Boundary terms in a cluster bound for the extended Hubbard model on the chain at n = 1

Spin-½ electrons move on an infinite one-dimensional lattice. The bonds are j–(j+1). Each site has two bonds.

  H = Σ_bonds [−t T_ij + V q_i q_j] + Σ_sites (U/2) q_i²,

with T_ij = Σ_σ (c†_iσ c_jσ + h.c.) and q_i = n_i − 1. Here t = 1, V = 0.5 and U = 8. There is n = 1 electron per site, and e is the ground-state energy per site.

Take 5 consecutive sites, numbered 1 to 5. Which equalities between the means of equivalent operators raise its lower bound on e most, starting from equal weights?

Bounds are rounded outwards (lower ones down, upper ones up). Gaps and percentages come from the printed numbers.

Averaging a ground state over the lattice's symmetries keeps its energy and gives equivalent terms equal means. So if a cluster operator h has the same total coefficient, for each type of term, as one cell of H, then e = ⟨h⟩, which is at least the lowest level λ of h over all sectors of particle number and Sᶻ. Particle–hole symmetry makes a chemical potential unnecessary. A cluster's means refer to the lowest state of h, or to a mixture if there are several. The cluster has the bonds 12 23 34 45. Equal weights give
  h = −0.25(T_12 + T_23 + T_34 + T_45) + 0.8(q_1² + q_2² + q_3² + q_4² + q_5²) + 0.125(q_1 q_2 + q_2 q_3 + q_3 q_4 + q_4 q_5),
and e ≥ −0.4477. The largest sector has 100 states. Some of the means that should agree are (uncertified)
  q_1² 0.074, q_2² 0.121, q_3² 0.106;
  T_12 0.928, T_23 0.701;
  q_1 q_2 −0.069, q_2 q_3 −0.049.

Upper bounds come from trial states. Uncorrelated sites, filled at random so as to minimize just the on-site terms, have energy 0. A Hartree–Fock state in a doubled cell (local spins up to 0.47, hardly any net spin) gives e ≤ −0.2616. Matrix-product states of bond dimension 16, 40 and 100 give e ≤ −0.3454, −0.3457 and −0.3458. A gap is the distance from a lower bound to −0.3458, relative to the energy 0.3458 gained over the uncorrelated sites.

If operators F and G are equivalent in the lattice, a multiple of F − G may be added to h, and the best one forces ⟨F⟩ = ⟨G⟩. Below, operators are averaged over the permutations generated by (1 5)(2 4). We write S_i for the spin at i, Y_ij = Σ_σ (c†_iσ c_jσ + h.c.)(n_i,−σ − n_j,−σ)² and S_ij = ½ c†_i σ c_j + h.c. (σ being the Pauli matrices). For the five types of operator whose means disagree most, among simple ones on up to three orbitals, imposing just the most violated relation gives
  Y_12 − Y_23, with mean 0.255: e ≥ −0.4413;
  T_12 − T_23, with mean 0.227: e ≥ −0.4426;
  S_2·S_3 − S_1·S_2, with mean 0.194: e ≥ −0.4370;
  S_1·S_3 − S_2·S_4, with mean 0.082: e ≥ −0.4366;
  q_2² T_45 − q_1² T_34, with mean 0.058: e ≥ −0.4347.
Each step below makes such trials and keeps the best, reoptimizing all coefficients.
step | F | G | ⟨F⟩, ⟨G⟩ before | both after | lower bound | its rise as a share of the starting gap
1 | q_2² T_45 | q_1² T_34 | 0.115, 0.057 | 0.061 | −0.4347 | 13%
2 | q_2² T_34 | q_1² T_23 | 0.080, 0.034 | 0.044 | −0.4273 | 7.3%
3 | S_3·S_24 | S_2·S_13 | −0.040, −0.143 | −0.102 | −0.4128 | 14%
4 | q_2² | q_1² | 0.099, 0.063 | 0.097 | −0.3883 | 24%
5 | Y_12 | Y_23 | 0.881, 0.475 | 0.645 | −0.3647 | 23%
6 | q_1² S_2·S_3 | q_3² S_1·S_2 | −0.020, −0.025 | −0.024 | −0.3640 | 0.7%
7 | S_1·S_3 | S_2·S_4 | 0.173, 0.163 | 0.170 | −0.3637 | 0.3%
8 | T_23 | T_12 | 0.697, 0.694 | 0.696 | −0.3636 | 0.1%

At step 4 the largest mismatch, 0.246 between Y_12 and Y_23, would have gained 0.0067, against 0.0245 for the one kept. Steps 1, 2, 3, 5, 6 and 7 bring in operators that h did not contain. Rounded to three decimals, the final certificate adds to h
  −0.001(q_2² T_45 − q_1² T_34) + 0.049(q_2² T_34 − q_1² T_23) + 0.103(S_3·S_24 − S_2·S_13) + 1.331(q_2² − q_1²) + 0.187(Y_12 − Y_23) + 0.297(q_1² S_2·S_3 − q_3² S_1·S_2) + 0.051(S_1·S_3 − S_2·S_4) + 0.086(T_23 − T_12).
With 0, 1, 2, … electrons the lowest levels are about 4.50, 2.63, 0.83, −0.26, −0.364, −0.364, −0.364, −0.26, 0.83, 2.63, 4.50. The proved minimum gives e ≥ −0.3637. A separate certificate, not shown, has less rounded coefficients, and its own minimum over all particle numbers gives −0.3636.

Optimizing the weights of H's terms imposes 4 relations and gives −0.3646. Whole families, with P_ij = c†_i↑ c†_i↓ c_j↓ c_j↑ + h.c., X_ij = Σ_σ (c†_iσ c_jσ + h.c.)(n_i,−σ − ½) and R_kij = c†_k↑ c†_k↓ (c_i↓ c_j↑ + c_j↓ c_i↑) + h.c., add to that:
family | more relations | lower bound | share of that gap closed
+ q_k² S_i·S_j | 6 | −0.3633 | 6.9%
+ R_kij | 2 | −0.3639 | 3.7%
+ X_ij | 2 | −0.3640 | 3.2%
+ S_i·S_j | 2 | −0.3642 | 2.1%
+ q_k² T_ij | 4 | −0.3643 | 1.6%
+ q_k T_ij | 2 | −0.3645 | 0.5%
+ P_ij | 2 | −0.3645 | 0.5%
+ the families on up to two orbitals together | 10 | −0.3637 | 4.8%
+ the families on up to three orbitals together | 26 | −0.3626 | 11%
The single families' largest mismatches at the optimized weights are q_2² S_4·S_5 −0.036 against q_1² S_3·S_4 −0.041; R_124 −0.021 against R_235 −0.023; X_13 0.026 against X_24 0.022; S_1·S_2 −0.406 against S_2·S_3 −0.411; q_1² T_34 0.075 against q_2² T_45 0.070; q_2 T_35 0.021 against q_1 T_24 0.020; P_12 0.042 against P_23 0.041.
The families q_i q_j, S_k·S_ij, Y_ij and q_i² q_j², with six relations in all, gain next to nothing alone and have no row. The last row took 0.7 s from a warm start, and the eight chosen relations reach 99% of its gain over their starting point.

The gap 0.0168 of the best bound splits among the terms of H by the difference of their uncertified means:
term | coefficient per site | mean in the bound | in the best trial state | part of the gap
q_i² | 4 | 0.08799 | 0.08075 | −0.02896
T_ij | −1 | 0.69378 | 0.64959 | 0.04419
q_i q_j | 0.5 | −0.04144 | −0.03848 | 0.00148
These approximate parts add up to 0.01671.

Result: −0.3626 ≤ e ≤ −0.3458, a gap of 4.9%. The lower bound comes from adding the families on up to three orbitals together, by a separate certificate that is not shown. The best mean-field energy found, −0.2616, is too high by 0.0842 to 0.1010.